Can LiHe⁴⁺ as a diatomic hold together at any size?

Nuclei 1,2, of charges 3, 2, are fixed on the z axis at 0 and a. An electron in ℝ³, at distances r₁, r₂ from them, has H = −½Δ − 3/r₁ − 2/r₂ in atomic units. Does its ground energy E(a), plus the nuclear repulsion, ever fall below Li²⁺'s −4.5? If the charges are multiplied by t, below which t* does some size fall under the scaled atom's −4.5t²?

Bounds are rounded outwards (lower ones down, upper ones up), with coefficients of −1/a² rounded up and sizes after "up to" rounded down. The gap comes from the printed bounds.

The point group is C∞v, and no two sites are equivalent. The repulsion is u/a with u = 6/1 = 6. So LiHe⁴⁺ can be bound only where B = a(−4.5 − E) exceeds u.

Large a. For any vector field F, ‖∇ψ + Fψ‖² ≥ 0 shows that E is above the least value of W = potential + ½div F − ½F². Take F radial, of size Z(1 − r²/(0.5a)²), within 0.5a of each nucleus Z, and zero elsewhere. There the other charges Z′, at distances xa, attract by at most Φ/a + Gr/a², with Φ = Σ Z′/x and G = Σ Z′/(x(x − 0.5)). So W ≥ −Z²/2 − Φ/a − Gr/a² + (Z²r²/2 − 2Zr)/(0.5a)². Minimizing over r leaves −Z²/2 − Φ/a − (2 + 0.25G/Z)²/(0.5a²). Outside, W is harmonic, and it jumps up on leaving a sphere, so it is no lower. With exact distances and Φ and G rounded up, E is above the least of these:
site 1: Φ = 2/1 ≈ 2 and G = 2/(1×0.5) ≈ 4, giving −4.5 − 2/a − 10.9/a²;
site 2: Φ = 3/1 ≈ 3 and G = 3/(1×0.5) ≈ 6, giving −2 − 3/a − 15.2/a².

Small a. E rises with a (Lieb–Simon) from the united atom's −12.5, so B ≤ u up to a = 6/8 ≥ 0.75. Birman–Schwinger floors carry that on. They keep 3 shells of Sturmians a site, and overstate the attraction by giving all later shells the next one's strength, 1/4:
E(0.75) ≥ −7.51 covers a ≤ 6/3.01, so up to 1.9.
E(1.9) ≥ −6.16 covers a ≤ 6/1.66, so up to 3.6.
From 3.6 on, the large-a formula gives B ≤ 5.1 ≤ 6. So no size of this LiHe⁴⁺ is bound. With 1 and 2 shells the steps only get to 1.7 and 2.6. It takes 2 steps with 3 shells (20 ms) and 2 steps with 4 shells (20 ms).

Charges times t, at size a/t, have t² times the energy and t³ times the repulsion, so t* = sup B/u. The floors below use 20 shells, or where starred Neumann bracketing with a sphere around each nucleus. Between rows E rises, and a²E lies above its chord, being a minimum of functions linear in a. That gives a ceiling on B throughout the stretch from the row before. The last column, from Gaussians, is uncertified.
a | E ≥ | B ≤ | B ≤, throughout | B ≈
0.15 | −11.41 | 1.04 | 1.20 | 1.04
0.3 | −9.996 | 1.65 | 1.65 | 1.65
0.45 | −8.882 | 1.98 | 1.98 | 1.97
0.6 | −8.038 | 2.13 | 2.13 | 2.12
0.75 | −7.398 | 2.18 | 2.20 | 2.17
0.9 | −6.911 | 2.17 | 2.21 | 2.17
1.2 | −6.260 | 2.12 | 2.24 | 2.11
1.5 | −5.876 | 2.07 | 2.17 | 2.06
1.8 | −5.634 | 2.05 | 2.12 | 2.03
2.4 | −5.349 | 2.04 | 2.24 | 2.01
3 | −5.185 | 2.06 | 2.20 | 2.00
3.6 | −5.079 | 2.09 | 2.20 | 2.00
4.5 | −4.977 | 2.15 | 2.35 | 2.00
6 | −4.883 | 2.30 | 2.72 | 2.00
7.5 | −4.834 | 2.51 | 2.80 | 2.00
9 | −4.804* | 2.74 | 2.95 | 2.00
12 | −4.719* | 2.63 | 3.22 (large-a formula at 9) | 2.00
Beyond 12, the large-a formula gives B ≤ 2.91. At a = 0.75 a Sturmian trial function has E ≤ −7.393, so B reaches 2.16. The ceiling 3.22 comes from 9 ≤ a ≤ 12, where B is really about 2.00. So 2.16/6 ≤ t* ≤ 3.22/6, or t* is in [0.360, 0.537], a gap of 49% of the lower end.